Nine pairs in 14 random-matrix levels, with repulsive pairing

A grain has 14 twofold levels at ε₁, …, ε₁₄ = 0, 1, 1.9, 4.1, 4.4, 4.8, 5.8, 7.8, 8.8, 9.9, 11.6, 11.9, 12.7, 13. With b_i† creating a pair in level i and n_i = b_i†b_i = 0 or 1, H = Σ 2ε_i n_i − Σ G_ij b_i†b_j, where G_ij = −1 for all i and j. Bound the lowest energy E of 18 electrons that are all paired (2,002 states).

After allowing for any numerical error, bounds are rounded outwards (lower ones down, upper ones up). Gaps come from the printed numbers.

The best single filling of nine levels gives E ≤ 77.2 + 9 = 86.2. Second-order perturbation theory lowers that by 1²/2.2 + 1²/4.2 + 1²/5.6 + 1²/6.2 + … (45 terms) ≈ 3.909, to 82.291, which the bounds below show to be under E. ⟨H⟩ is linear in the positive matrix P_ij = ⟨b_i†b_j⟩ of trace 9, and a single pair's energies are ≥ 0.37, 2.43, 4.41, 8.40, 9.15, …, so E ≥ 9·0.37 = 3.33. Yang's cap of 9·6/14 = 27/7 on P's eigenvalues gives E ≥ (27/7)·0.37 + (27/7)·2.43 + (9/7)·4.41 ≥ 16.47.

Projected BCS gives E ≤ 84.374 and diagonalization gives E ≤ 84.279, a gain of 1.921 on the single filling, and gaps are shares of that. Minimizing ⟨H⟩ under more and more conditions that every state obeys (⪰ 0 marks a Gram matrix) gives lower bounds:
(1) P ⪰ 0, ⟨n_i⟩ ≤ 1 and Σ⟨n_i⟩ = 9 (105 moments, 40 ms): E ≥ 77.199, gap 369%. This optimum has |P(8,9)| = 0.22, above √((1 − ⟨n₈⟩)(1 − ⟨n₉⟩)) = √((1 − 1.00)(1 − 1.00)), which (2) forbids.
(2) Holes, ⟨b_i b_j†⟩ ⪰ 0 (105 moments, 50 ms): E ≥ 84.256, gap 1.2%.
(3) Positive density matrices for all 91 sets of two levels (196 moments, 0.3 s): E ≥ 84.256, no gain to these digits.
(4) ⟨n_i n_j⟩ ⪰ 0 and Σ_j ⟨n_i n_j⟩ = 9⟨n_i⟩ (196 moments, 0.3 s): E ≥ 84.256, no gain to these digits. This optimum violates (5), with the eigenvalue −0.0021 at k = 9.
(5) The 28 matrices ⟨m b_i†b_j + (1 − m) b_j b_i†⟩ ⪰ 0, with m = n_k or 1 − n_k and i, j ≠ k (196 moments, 0.4 s): E ≥ 84.256, no gain to these digits.
(6) Both halves of (5) separately, with Σ_(k≠i,j) ⟨n_k b_i†b_j⟩ = 8 P_ij for i ≠ j (1,288 moments, 2 s): E ≥ 84.266, gap 0.68%.
At (5), dropping (2) gives 84.167, (3) gives 84.256 and (4) gives 84.256.

Some of the moments at some of these optima (uncertified), beside the trial states':
optimum | (1) | (2) | (4) | (6) | projected BCS | diagonalization
⟨n₁⟩ | 1.00 | 1.00 | 1.00 | 1.00 | 1.00 | 1.00
⟨n₆⟩ | 1.00 | 0.99 | 0.99 | 0.99 | 0.99 | 0.99
⟨n₇⟩ | 1.00 | 0.99 | 0.99 | 0.99 | 0.99 | 0.99
⟨n₈⟩ | 1.00 | 0.98 | 0.98 | 0.98 | 0.98 | 0.98
⟨n₉⟩ | 1.00 | 0.95 | 0.95 | 0.95 | 0.97 | 0.95
⟨n₁₀⟩ | 0.00 | 0.05 | 0.05 | 0.05 | 0.03 | 0.05
⟨n₁₁⟩ | 0.00 | 0.02 | 0.02 | 0.02 | 0.02 | 0.02
⟨n₁₂⟩ | 0.00 | 0.02 | 0.02 | 0.02 | 0.02 | 0.02
⟨n₁₃⟩ | 0.00 | 0.01 | 0.01 | 0.01 | 0.01 | 0.01
⟨n₁₄⟩ | 0.00 | 0.01 | 0.01 | 0.01 | 0.01 | 0.01
P(9,1) | −0.12 | 0.01 | 0.01 | 0.01 | 0.01 | 0.01
P(9,8) | −0.22 | 0.03 | 0.03 | 0.03 | 0.02 | 0.03
P(9,10) | 0.00 | −0.18 | −0.18 | −0.17 | −0.09 | −0.17
P(9,11) | 0.00 | −0.08 | −0.08 | −0.08 | −0.07 | −0.08
P(9,14) | 0.00 | −0.06 | −0.06 | −0.05 | −0.06 | −0.05
P's top eigenvalue | 1.24 | 1.17 | 1.17 | 1.17 | 1.14 | 1.16

In all, E is 84.266 to 84.279, with the lower bound from step (6), whose own certificate isn't printed. Other sectors are bounded by separate runs of step (6) and of the trial states. A single electron added to level 10 blocks it and brings ε = 9.9, for an energy of 94.612 to 94.618, while 9 pairs have 84.266 to 84.279 and 10 have 105.260 to 105.270. The first minus the mean of the other two, an odd–even difference, is −0.163 to −0.145, so this odd state lies below the paired states' mean.